9 repelling beads joined by 9 springs

Classical beads a to i move in a plane. Each of the springs ab, bc, bh, bi, cd, de, ef, eg, eh has the energy r²/2, and each of the 36 pairs of beads adds 1/r, r being their distance. Springs can cross. Enclose the lowest energy E₀.

Bounds are rounded outwards (lower ones down, upper ones up), the best c down, and energies in other dimensions up. Unless stated otherwise, gaps come from the printed bounds.

For any w > 0, 1/r ≥ m(w) − wr²/2 with m = (3/2)w^(1/3), and equality at w = 1/r³. Giving each pair a weight w leaves Σ m(w) plus a quadratic form in the positions, with the matrix Ω = L − L(w), where L is the springs' graph Laplacian and L(w) that of the weights. So Ω ⪰ 0 proves E₀ ≥ Σ m(w).

Equal weights. The degrees are 1, 4, 2, 2, 4, 1, 1, 2, 1, and det(λ − L) = λ(λ − 1)³(λ − 5)(λ² − 3λ + 1)(λ² − 7λ + 9). Its lowest nonzero root, 0.382, must cover the eigenvalue 9w of L(w), so w = 0.04244 (rounded down) and E₀ ≥ 18.83.

Paths. There are 9, 15, 8, 4 pairs at graph distances D = 1, 2, 3, 4. Try w = c/D³. By Cauchy–Schwarz a pair's r² is at most D times the sum of r² along a shortest path, so it loads each spring there by c/D², shared equally among such paths. The loads, divided by c, are
bh eh: 1 + 4/4 + 4/9 + 4/16 = 2.6944
bc de: 1 + 4/4 + 2/9 = 2.2222
ab bi ef eg: 1 + 3/4 + 2/9 + 2/16 = 2.0972
cd: 1 + 2/4 + 4/9 = 1.9444
Loads up to 1 keep Ω ⪰ 0, so c ≈ 0.3711. The unrounded c gives m ≈ 1.0780, 0.5390, 0.3593, 0.2695 and E₀ ≥ 21.73. Testing Ω directly allows c = 0.4758, for 23.61.

Free weights. E is convex in the Gram matrix of the beads, so its minimum in 8 dimensions is easy to find, and its unrounded distances give the best w, here rounded down.
pairs | D | r | w | m | r in 2D
ab bi ef eg | 1 | 1.305 | 0.449 | 1.1486 | 1.30–1.32
bc de | 1 | 1.362 | 0.395 | 1.1006 | 1.36
bh eh | 1 | 1.483 | 0.306 | 1.0108 | 1.50
cd | 1 | 1.264 | 0.494 | 1.1858 | 1.25
ac ci df dg | 2 | 2.344 | 0.0776 | 0.6398 | 2.05–2.66
ah fh gh hi | 2 | 2.499 | 0.064 | 0.6000 | 2.25–2.81
ai fg | 2 | 1.793 | 0.173 | 0.8358 | 1.71
bd ce | 2 | 2.322 | 0.0798 | 0.6458 | 2.33
be | 2 | 2.798 | 0.0456 | 0.5359 | 2.85
ch dh | 2 | 1.738 | 0.19 | 0.8623 | 1.68
ad cf cg di | 3 | 3.370 | 0.0261 | 0.4449 | 3.27–3.53
ae bf bg ei | 3 | 3.832 | 0.0177 | 0.3909 | 3.75–4.08
af ag fi gi | 4 | 4.807 | 0.009 | 0.3120 | 4.34–5.21
Ω has the diagonal 0.175, 2.24, 0.634, 0.634, 2.24, 0.175, 0.175, 0.752, 0.175, and exact elimination finds only the positive pivots 0.175, 0.501, 0.341, 0.105, 0.06, 0.002, 0.002, 0.001. So E₀ ≥ 24.77. Weights of 14 digits (<0.01 s) give 24.789, and with the best of 150 descents in 2D,
24.789 ≤ E₀ ≤ 24.884.

Relative to the upper bound, the gap is 24% with equal weights, 13% with paths, 5.1% with the best c and 0.38% with free weights. The relaxed optimum spans 4 dimensions (numerically), with Σx² = 26.2, 2.92, 1.61, 1.61 along its principal axes. The trial has Σx² = 27.9, 5.50. Of the gap, from unrounded values, 1.0% is the quadratic form Ω, and the tangents lose 99.0%, led by the rows of ac (46.4%), ah (31.3%) and af (7.3%). The best energies found in 1D (27.932) and in 3D (24.791) obey the same bound.